Matching powers in a factorization for a quartic potential in three dimensions

(a) A particle in three dimensions has H = −∇² + V with V = r⁴ + 3r³ + 9r²/4 − 13r/4 (ħ²/2m = 1). E₀ is its lowest energy. Choose the factorization so as to cancel as much of V as possible. Does it give E₀ exactly?
(b) As in (a), with V = r⁴ + 3r³ + 9r²/4 − 5r/2.

Bounds are rounded outwards (lower ones down, upper ones up). Gaps and percentages come from the rounded numbers as printed.

(a) The ground state has no node, so work among radial states. Here ∇²ψ = ψ″ + 2ψ′/r, with weight r².

For real W(r), integrating ‖ψ′ + Wψ‖² by parts gives H = A†A + U, with A = d/dr + W and U = V + div W − W², where div W = W′ + 2W/r (it is enough to treat ψ that vanish near r = 0). As A†A ≥ 0, E₀ ≥ inf U, and a number lies under U if the difference can be written with no negative term. Take W = ar² + br, and cancel the coefficients in U of
  r⁴: 1 − a² = 0, take a = 1
  r³: 3 − 2ab = 3 − 2b = 0, so b = 3/2

With W = r² + 3r/2,
  div W = 4r + 9/2 and W² = r⁴ + 3r³ + 9r²/4
  U = 3r/4 + 9/2
  U − 9/2 = 3r/4 ≥ 0
so E₀ ≥ 9/2 = 4.5, though not with equality, as U isn't constant.

It pays to cancel less. For W = 7r²/8 + 27r/16,
  div W = 7r/2 + 81/16 and W² = 49r⁴/64 + 189r³/64 + 729r²/256
  U = 15r⁴/64 + 3r³/64 − 153r²/256 + r/4 + 81/16
  U − 199/40 = r(r − 9/10)²(15r/64 + 15/32) + (9/160)(r − 83/72)² + 235/18432 ≥ 0
so E₀ ≥ 199/40 = 4.975.

Upper bound. The mean energy of any trial state is at least E₀. The state ψ = e^(−a²r²/2) has ⟨rⁿ⁺²⟩/⟨rⁿ⟩ = (n + 3)/(2a²) and ⟨r⟩ = 2/(√π·a), and kinetic energy 3a²/2. So ⟨H⟩ = 3a²/2 + 15/(4a⁴) + 12/(√π·a³) + 27/(8a²) − 13/(2√π·a), which has a minimum near a = 1.60, and a = 8/5 gives E₀ ≤ 96/25 + 9375/16384 + 375/(128√π) + 675/512 − 65/(16√π) < 5.092.

So 4.975 ≤ E₀ ≤ 5.092, a gap of 2.0% of the zero-point energy (5.77). Numerically (uncertified) E₀ ≈ 5.0428. On the same scale the lower bounds 4.500 and 4.975 miss it by 9.4% and 1.2%, and the upper by 0.85%.

(b) Take W = ar² + br, and cancel the coefficients in U of
  r⁴: 1 − a² = 0, take a = 1
  r³: 3 − 2ab = 3 − 2b = 0, so b = 3/2

With W = r² + 3r/2,
  div W = 4r + 9/2 and W² = r⁴ + 3r³ + 9r²/4
  U = 3r/2 + 9/2
  U − 9/2 = 3r/2 ≥ 0
so E₀ ≥ 9/2 = 4.5, though not with equality, as U isn't constant.

It pays to cancel less. For W = 3r²/4 + 11r/6,
  div W = 3r + 11/2 and W² = 9r⁴/16 + 11r³/4 + 121r²/36
  U = 7r⁴/16 + r³/4 − 10r²/9 + r/2 + 11/2
  U − 219/40 = 7r⁴/16 + r³/4 − 10r²/9 + r/2 + 1/40 = r(r − 3/4)²(7r/16 + 29/32) + (5/2304)(r − 9/4)² + 287/20480 ≥ 0
so E₀ ≥ 219/40 = 5.475.

Upper bound. The state ψ = e^(−a²r²/2) has ⟨rⁿ⁺²⟩/⟨rⁿ⟩ = (n + 3)/(2a²) and ⟨r⟩ = 2/(√π·a), and kinetic energy 3a²/2. So ⟨H⟩ = 3a²/2 + 15/(4a⁴) + 12/(√π·a³) + 27/(8a²) − 5/(√π·a), which has a minimum near a = 1.62, and a = 5/3 gives E₀ ≤ 25/6 + 243/500 + 324/(125√π) + 243/200 − 3/√π < 5.638.

So 5.475 ≤ E₀ ≤ 5.638, a gap of 2.7% of the zero-point energy (6.04). Numerically (uncertified) E₀ ≈ 5.5777. On the same scale the lower bounds 4.500 and 5.475 miss it by 18% and 1.7%, and the upper by 1.0%.